Partition function of an Ising spin glass on the Petersen graph

Spins σ = ±1 on sites a to j have H = −ΣJσσ′ over 15 bonds.
J = 1: ae, bc, bg, di, ej, fh, fi, gi, hj
J = −1: ab, af, cd, ch, de, gj
Bound ln Z at kT = 2.

Bounds are rounded outwards (lower ones down, upper ones up), and the gaps between them come from the printed numbers.

As a trial state, keep only the tree ae, bc, bg, ch, de, di, ej, fi, gj. Correlations multiply along it, with t = tanh(1/2) = 0.4621, so the other bonds' J⟨σσ⟩ are: ab via ejg, t⁴; af via edi, t⁴; cd via bgje, −t⁵; fh via idejgbc, −t⁸; gi via jed, t⁴; hj via cbg, t⁴. Gibbs–Bogoliubov adds (4t⁴ − t⁵ − t⁸)/T to 10 ln 2 + 9 ln cosh(1/2), so ln Z ≥ 8.092. Retuning the tree's correlations gives 8.128, with gj moving most, to −0.61.

If a random tree contains each bond with probability ρ, then H is the mean of tree models with couplings J/ρ, and convexity bounds ln Z from above. With the two trees
ab, ae, af, bc, bg, cd, fh, fi, gj
ae, bc, ch, de, di, ej, fi, gi, hj
equally likely, ln Z ≤ 10 ln 2 + 6 ln cosh(1) + 3 ln cosh(1/2) ≤ 9.895. Over all 2,000 spanning trees, ρ is the effective resistance: 3/5 on every bond. That gives 9.751.

Any n sites can hold Σρ ≤ n − 1, and within that limit the best ρ evens out |J|/ρ. The densest part is the whole graph, with Σ|J| = 15 for nine tree bonds. So ln Z ≤ 10 ln 2 + 9 ln cosh(5/6) ≤ 9.751, whatever the signs.

Splitting Z by the relative signs of some spins merges them into one, which feels the sum of their fields. Each line bounds one branch's ln Z with its own best ρ, after any constant ΣJσσ′/T among the merged spins.
a = c: field −d + e − f − h; 9 ln 2 + 7 ln cosh(6/7) + ln cosh(1/2) ≤ 8.6656
a = −c: field −2b + d + e − f + h; 9 ln 2 + ln cosh(1) + 7 ln cosh(13/14) ≤ 9.3356
a = c = i: field e + g − h; 8 ln 2 + 4 ln cosh(3/4) + 3 ln cosh(1/2) ≤ 6.939
a = c = −i: field −2d + e − 2f − g − h; 8 ln 2 + 6 ln cosh(1) + ln cosh(1/2) ≤ 8.268
a = −c = i: field −2b + 2d + e + g + h; 8 ln 2 + 6 ln cosh(1) + ln cosh(1/2) ≤ 8.268
a = −c = −i: field −2b + e − 2f − g + h; 8 ln 2 + 6 ln cosh(1) + ln cosh(1/2) ≤ 8.268
a = c = i = j: field 2e; 7 ln 2 + ln cosh(1) + 3 ln cosh(1/2) ≤ 5.647
a = c = i = −j: field 2g − 2h; 7 ln 2 + 2 ln cosh(1) + 3 ln cosh(1/2) ≤ 6.080
a = c = −i = j: field −2d + 2e − 2f − 2g; 7 ln 2 + 2 ln cosh(5/4) + 2 ln cosh(1) + 2 ln cosh(1/2) ≤ 7.232
a = c = −i = −j: field −2d − 2f − 2h; 7 ln 2 + 2 ln cosh(5/4) + ln cosh(1) + 2 ln cosh(1/2) ≤ 6.798
a = −c = i = j: field −2b + 2d + 2e + 2h; 7 ln 2 + 2 ln cosh(5/4) + 2 ln cosh(1) + 2 ln cosh(1/2) ≤ 7.232
a = −c = i = −j: field −2b + 2d + 2g; 7 ln 2 + 2 ln cosh(5/4) + ln cosh(1) + 2 ln cosh(1/2) ≤ 6.798
a = −c = −i = j: field −2b + 2e − 2f − 2g + 2h; 7 ln 2 + 4 ln cosh(5/4) + ln cosh(1) + ln cosh(1/2) ≤ 7.949
a = −c = −i = −j: field −2b − 2f; 7 ln 2 + 2 ln cosh(1) + 3 ln cosh(1/2) ≤ 6.080
The table sums Z over these branches and those of further splits, giving each its own retuned tree for the lower bound. The spins are picked greedily for the upper bound, in an untimed search. Gaps are relative to ln Z − 10 ln 2, which by enumeration is 1.781.
spins merged | ln Z ≥ | ln Z ≤ | gap | time
ac | 8.341 | 9.749 | 79% | 0.09 s
aci | 8.545 | 9.452 | 51% | 0.1 s
acij | 8.688 | 9.054 | 21% | 0.1 s
acijf | 8.699 | 8.887 | 11% | 0.2 s
acijfd | 8.706 | 8.788 | 4.6% | 0.2 s
acijfdb | 8.712 | 8.713 | 0.056% | 0.09 s

Of twelve rings of 5 bonds, abcde, abchf, aejhf, bcdig, cdejh and fhjgi are frustrated; of ten rings of 6 bonds, abcdif, abgjhf, bcdejg, bchfig, cdigjh and dejhfi are frustrated. Enumeration gives the levels −11 (×4), −9 (×16), −7 (×40), −5 (×92), … and ln Z = 8.712. Bethe's choice ρ = 1 gives 8.733, which the bounds already show to be too high. At other temperatures, without branching, ln Z is bounded as follows.
T | tree ≥ | exact | reweighted ≤
8 | 7.00 | 7.05 | 7.13
4 | 7.21 | 7.39 | 7.70
1 | 12.58 | 12.97 | 16.01
1/2 | 23.40 | 23.46 | 30.71